Ground-space overlaps and the gap of a qubit chain with a matrix-product ground state

On an infinite chain with the states |0⟩, |1⟩, Ω has amplitudes ⋯A(s₁)A(s₂)⋯, where
A(0) = [[2,2], [1,−1]]
A(1) = [[2,1], [−2,1]]
In H = Σhᵢ, each h projects 3 adjacent sites on the kernel of their density matrix in Ω. Bound the bulk gap Δ.

All bounds are rounded outwards (lower ones down, upper ones up). Percentages come from the printed bounds.

The entries of A(s₁)A(s₂)A(s₃) give the 3-site states that occur in Ω:
(1,1): 14|000⟩ + 8|001⟩ + 4|010⟩ − 8|011⟩ + 13|100⟩ + 4|101⟩ + 7|110⟩ − 2|111⟩
(1,2): 10|000⟩ + 8|001⟩ − 4|010⟩ + 4|011⟩ + 7|100⟩ + 8|101⟩ + |110⟩ + 5|111⟩
(2,1): 5|000⟩ − 4|001⟩ + 8|010⟩ + 8|011⟩ − 11|100⟩ + 4|101⟩ − 13|110⟩ − 10|111⟩
(2,2): −|000⟩ + 4|001⟩ + 8|010⟩ + 4|011⟩ − |100⟩ − 8|101⟩ − 11|110⟩ − 7|111⟩
They span 4 of 8 dimensions. Products of length 2 span all 2×2 matrices and 3 sites have exactly 4 zero-energy states. So on any longer stretch those differ only by their end indices, and Ω is the infinite chain's only one.

Lower bounds. Let εₘ be the least nonzero level of m consecutive terms with open ends. Terms more than 2 apart commute, so their products are ≥ 0, and ‖h‖ ≤ 1. Squaring the block and adding its translates, as Knabe did, then gives Δ ≥ (mεₘ − 2²)/(m − 2). Gosset and Mozgunov's weights j(m + 1 − j) on the terms give (225/196)(ε₈ − 8/15) at m = 8. A semidefinite program also finds a γ for which H² − γH splits into positive m-term pieces and positive distant products, so Δ ≥ γ.
m | largest matrix | εₘ ≥ | Knabe | Gosset–Mozgunov | unknowns in the program | γ | seconds
3 | 32 | 0.8367 | none | none | 78 | 0.780361 | 0.02
4 | 64 | 0.8169 | none | none | 406 | 0.780400 | 0.09
5 | 128 | 0.8061 | 0.0101 | none | – | not run | <0.01
6 | 256 | 0.7995 | 0.199 | 0.00487 | – | not run | 0.03
7 | 512 | 0.7952 | 0.313 | 0.183 | – | not run | 0.2
8 | 1024 | 0.7922 | 0.3896 | 0.297 | – | not run | 1

The transfer map E(X) = ΣA(s)XA(s)ᵀ is [[8,6,6,5], [−2,0,0,−1], [−2,0,0,−1], [5,−3,−3,2]] on X₁₁,X₁₂,X₂₁,X₂₂. From x²(x − 1)(x − 9) = 0 its top eigenvalue is λ = 9, with left eigenvector L = [[19,9], [9,11]] and right R = [[3,−1], [−1,3]]. The next in modulus is 1, so the correlation length is 0.455.

Inner products of n-site ground states are entries of Eⁿ:
E²: [[65,33,33,38], [−21,−9,−9,−12], [−21,−9,−9,−12], [62,24,24,35]]
E³: [[578,276,276,335], [−192,−90,−90,−111], [−192,−90,−90,−111], [575,267,267,332]]
E⁴: [[5195,2463,2463,3008], [−1731,−819,−819,−1002], [−1731,−819,−819,−1002], [5192,2454,2454,3005]]
E⁵: [[46748,22146,22146,27065], [−15582,−7380,−7380,−9021], [−15582,−7380,−7380,−9021], [46745,22137,22137,27062]]
They fix δ = ‖G_XY G_YZ − G_XYZ‖, where G projects on the zero-energy states of adjacent stretches X, Y, Z. Following Fannes, Nachtergaele and Werner, cover the chain by blocks XY of m terms, s = |X| = |Z| sites apart. Each is at least εₘ(1 − G), and those projectors add up to an operator with gap at least 1 − 2δ. Averaging over the s placements gives Δ ≥ (s/m)εₘ(1 − 2δ):
3+2+3 sites: δ ≤ 0.112, Δ ≥ (3/3)·0.8367·0.776 ≥ 0.649
3+3+3 sites: δ ≤ 0.0124, Δ ≥ (3/4)·0.8169·0.9752 ≥ 0.597
4+3+4 sites: δ ≤ 0.0124, Δ ≥ (4/5)·0.8061·0.9752 ≥ 0.628
4+4+4 sites: δ ≤ 0.00138, Δ ≥ (4/6)·0.7995·0.99724 ≥ 0.531
5+4+5 sites: δ ≤ 0.00138, Δ ≥ (5/7)·0.7952·0.99724 ≥ 0.566
5+5+5 sites: δ ≤ 0.000153, Δ ≥ (5/8)·0.7922·0.999694 ≥ 0.494
Nachtergaele's martingale method instead sorts an excitation by the leftmost site Z at which it leaves the ground space. If YZ has n sites and m terms, X is infinite and δ√n < 1, then Δ ≥ εₘ(1 − δ√n)²/m:
∞+4+1 sites: δ ≤ 0.00144, δ√5 ≤ 0.004, Δ ≥ 0.8367·0.996²/3 ≥ 0.276
∞+5+1 sites: δ ≤ 0.00016, δ√6 ≤ 0.001, Δ ≥ 0.8169·0.999²/4 ≥ 0.203
∞+6+1 sites: δ ≤ 0.000018, δ√7 ≤ 0.001, Δ ≥ 0.8061·0.999²/5 ≥ 0.160
∞+7+1 sites: δ ≤ 0.000002, δ√8 ≤ 0.001, Δ ≥ 0.7995·0.999²/6 ≥ 0.132
∞+8+1 sites: δ ≤ 0.000001, δ√9 ≤ 0.001, Δ ≥ 0.7952·0.999²/7 ≥ 0.113
∞+9+1 sites: δ ≤ 0.000001, δ√10 ≤ 0.001, Δ ≥ 0.7922·0.999²/8 ≥ 0.0988

One site has density matrix [[49,12], [12,32]]/81. A single mode Σₓe^(ikx)(Oₓ − ⟨O⟩)Ω is orthogonal to Ω, so Δ is at most its energy f/S, where f and S are the Fourier sums over all x of ⟨O₀†HOₓ⟩ and of the connected Cₓ = ⟨O₀†Oₓ⟩. Cₓ and S come from unrounded values. Leaving out each O that repeats a bound:
O | ⟨O⟩ | C₀, C₁, C₂ | f | k | S | Δ ≤
|0⟩⟨0| | 49/81 | 0.239, 272/6561, 16/729 | 0.434 + 0.0787 cos k + 0.0346 cos 2k | 0 | 812/2187 | 1.48
|0⟩⟨1| | 4/27 | 272/729, 0, 0 | 0.741 − 0.00875 cos k + 0.00343 cos 2k | π/3 | 272/729 | 1.97
|1⟩⟨0| | 4/27 | 425/729, 0, 0 | 1.17 + 0.0114 cos k + 0.00529 cos 2k | 2π/3 | 425/729 | 2.00
Optimizing a plane wave of one tensor that replaces the A's on 1, 2, 3, 4, 5, 6 sites (4, 8, 16, 32, 64, 128 parameters, 0.1 s) gives Δ ≤ 0.780408, 0.780406, 0.780406, 0.780406, 0.780406, 0.780406 at k = 0.

So 0.780400 ≤ Δ ≤ 0.780406, a width of under 0.001% of the upper bound. Overlapping blocks reach 83% of the upper bound, and the martingale method 35%.